Bounds on ground-state correlations in the t–J model on a two-dimensional net with triangles, four-rings and four sites per cell at n = 1/2

Spin-½ electrons move on an infinite two-dimensional lattice with sites A, B, C and D in each cell, and the operators c are projected so that no site is doubly occupied. Each cell's bonds, with the far end's cell offset in brackets, are of five types:
  α: A–B
  β: A–C, B–C
  γ: C–D, D–C(1,1)
  δ: D–D(0,1)
  ζ: D–D(1,1)
Coordination numbers are 2 for A and B, 4 for C, and 6 for D.

  H = Σ_bonds [−t T_ij + J(S_i·S_j − (1/4) n_i n_j)],

with T_ij = Σ_σ (c†_iσ c_jσ + h.c.), n_i = n_i↑ + n_i↓ and S_i the spin at i. Here t = −1 and J = 2. There are n = 1/2 electrons per site, or 2 per cell, and e is the ground-state energy per site. What can be proved about ⟨S(C00)·S(D00)⟩ and ⟨n(A00)⟩ and about other local means, in any ground state averaged over the translations and point symmetries of H? Sites are named by position, so B10 is site B of cell (1,0).

Bounds and proved ranges are rounded outwards (lower ends down, upper ends up), and a tiny safety margin can shift even round values. Percentages and ratios come from the printed numbers.

Averaging also over spin rotations changes none of the means bounded here. The state's expectation values (moments) have the given density, and obey four more kinds of constraint. Minimizing and maximizing a mean over all symmetric moments that do so is a semidefinite program, whose dual certifies the range.

Positivity: ⟨O†O⟩ ≥ 0 for every O on one bond, and for all linear combinations of the following. Operators are taken from windows: those of radius 0 to 2, counted in bonds, around the sites C00 D00 hold 2, 9 and 25 sites. The largest supplies c_i. That of radius 1 supplies S_i; n_i; c†_i c_j; c_i c_j; ñ_i c_j; S_i c_j; S_i S_j. Here a pair i, j is a bond; ñ_i = n_i − 2/3. Adjoints and all spin components are included. These involve 752 moments and give e ≥ −1.329.

Energy: a ground state lies below every trial state. Uncorrelated sites, filled at random, have energy −0.21875. A Fermi sea with one fixed spin direction on each site (a net spin of 0.10 per site) gives e ≤ −0.958. Separate strips holding 13/14 of the bonds, in matrix-product states of bond dimension 120, give e ≤ −1.144. So the moments' energy is held below −1.144.

Stationarity: ⟨[H, O]⟩ = 0 for every number-conserving O. A search among O of low degree gave twelve independent equations with no new moments, raising the bound to −1.327. Examples follow. We write S_ij = ½ c†_i σ c_j + h.c. (σ being the Pauli matrices).
O = Σ_σ c†_iσ c_jσ − h.c., with i = C00, j = A00, gives after merging equivalent terms
  2⟨n(A00)⟩ − 2⟨n(C00)⟩ + ⟨T(A00,B00)⟩ − ⟨T(A00,C00)⟩ + 2⟨T(A00,D00)⟩ + 0.5⟨n(A00) T(B00,C00)⟩ − 0.5⟨n(C00) T(A00,B00)⟩ − 2⟨S(A00)·S(B00,C00)⟩ + 2⟨S(C00)·S(A00,B00)⟩ − ⟨n(C00) T(A00,D00)⟩ − ⟨n(D00) T(A00,C00)⟩ + 4⟨S(C00)·S(A00,D00)⟩ + 4⟨S(D00)·S(A00,C00)⟩ = 0.
Without stationarity, the moments found at the lowest and highest ⟨S(C00)·S(D00)⟩ make it −0.60 and −0.17.
O = Σ_σ c†_iσ c_jσ − h.c., with i = D11, j = C11, gives after merging equivalent terms
  2⟨n(C11)⟩ − 2⟨n(D11)⟩ − 2⟨T(A11,D11)⟩ + ⟨T(C11,D11)⟩ + 2⟨T(C11,D12)⟩ + ⟨T(C11,C22)⟩ + ⟨T(C11,D22)⟩ − ⟨T(D11,D22)⟩ + ⟨n(A11) T(C11,D11)⟩ + ⟨n(C11) T(A11,D11)⟩ − 4⟨S(A11)·S(C11,D11)⟩ − 4⟨S(C11)·S(A11,D11)⟩ − ⟨n(D11) T(C11,D12)⟩ − ⟨n(D12) T(C11,D11)⟩ + 4⟨S(D11)·S(C11,D12)⟩ + 4⟨S(D12)·S(C11,D11)⟩ − 0.5⟨n(C11) T(D11,C22)⟩ − 0.5⟨n(D11) T(C11,C22)⟩ + 2⟨S(C11)·S(D11,C22)⟩ + 2⟨S(D11)·S(C11,C22)⟩ − 0.5⟨n(D11) T(C11,D22)⟩ − 0.5⟨n(D22) T(C11,D11)⟩ + 2⟨S(D11)·S(C11,D22)⟩ + 2⟨S(D22)·S(C11,D11)⟩ − 0.5⟨n(D00) T(C11,D11)⟩ + 0.5⟨n(C11) T(D00,D11)⟩ + 2⟨S(D00)·S(C11,D11)⟩ − 2⟨S(C11)·S(D00,D11)⟩ = 0.
Without stationarity, the moments found at the lowest and highest ⟨S(C00)·S(D00)⟩ make it 0.01 and −0.06.

Stability: the state is a ground state of H − μN for some chemical potential μ, so ⟨O†[H − μN, O]⟩ ≥ 0. This is imposed for linear combinations of one-site operators from the window of radius 1. Since μ is unknown, they have to conserve N. For Hermitian O it is the sum rule ⟨[O, [H, O]]⟩ ≥ 0:
  O = n(C00) gives −2⟨T(A00,C00)⟩ − 2⟨T(C00,D00)⟩ ≥ 0;
  O = Sᶻ(C00) gives −0.5⟨T(A00,C00)⟩ − (8/3)⟨S(A00)·S(C00)⟩ − 0.5⟨T(C00,D00)⟩ − (8/3)⟨S(C00)·S(D00)⟩ ≥ 0.

The table has the proved ranges as constraints are added, and then as some are weakened again.
constraints | ⟨S(C00)·S(D00)⟩ | ⟨n(A00)⟩ | seconds
single bonds and energy | −0.750 to 0.244 | 0.000 to 0.825 | <0.1
positivity and energy | −0.428 to 0.075 | 0.007 to 0.586 | 3
+ stationarity | −0.418 to 0.073 | 0.053 to 0.550 | 3
+ stability | −0.418 to 0.072 | 0.053 to 0.550 | 3
all four, with the mean-field ceiling −0.958 | −0.435 to 0.098 | 0.050 to 0.705 | 3
no energy ceiling | −0.435 to 0.102 | 0.050 to 0.867 | 3
no energy ceiling and no stability | −0.435 to 0.189 | 0.050 to 0.880 | 3
For ⟨S(C00)·S(D00)⟩, stationarity narrows the range by 2.4%. The ceiling adds little. Without it stability cuts 14% of the range. For ⟨n(A00)⟩, stationarity narrows the range by 14%. With no ceiling it is 1.6 times as wide.

With all constraints, the proved ranges are these, beside uncertified values.
mean | bonds apart | proved range | best trial state | mean field
⟨n(A00)⟩ | 0 | 0.053 to 0.550 | 0.262 | 0.104
⟨n(D00)⟩ | 0 | 0.361 to 1.000 | 0.836 | 0.996
⟨n(C00)⟩ | 0 | 0.171 to 0.940 | 0.639 | 0.796
⟨T(A00,C00)⟩ | 1 | −0.642 to 0.001 | −0.090 | −0.569
⟨T(D00,D01)⟩ | 1 | −0.694 to 0.250 | −0.117 | −0.00008
⟨T(D00,D11)⟩ | 1 | −0.703 to 0.367 | −0.096 | 0.001
⟨T(A00,B00)⟩ | 1 | −1.000 to 0.321 | −0.476 | 0.208
⟨T(C00,D00)⟩ | 1 | −0.633 to 0.001 | −0.289 | −0.025
⟨S(C00)·S(D00)⟩ | 1 | −0.418 to 0.072 | −0.086 | −0.038
⟨S(A00)·S(C00)⟩ | 1 | −0.281 to 0.063 | −0.167 | 0.0005
⟨S(D00)·S(D11)⟩ | 1 | −0.491 to 0.234 | −0.166 | −0.230
⟨S(A00)·S(B00)⟩ | 1 | −0.338 to 0.093 | 0.00007 | 0.000
⟨n(D00) n(D11)⟩ | 1 | 0.031 to 1.000 | 0.695 | 0.993
⟨n(A00) n(C00)⟩ | 1 | 0.000 to 0.415 | 0.239 | 0.002
⟨n(D00) n(D01)⟩ | 1 | 0.043 to 1.000 | 0.696 | 0.993
⟨n(A00) n(B00)⟩ | 1 | 0.000 to 0.456 | 0.002 | 0.000

The sign of the spin correlation is left open for ⟨S(C00)·S(D00)⟩, ⟨S(A00)·S(C00)⟩, ⟨S(D00)·S(D11)⟩ and ⟨S(A00)·S(B00)⟩. The ranges exclude none of the mean-field values. The energy itself is known to 20% of the 0.925 gained over the uncorrelated sites: −1.327 ≤ e ≤ −1.144.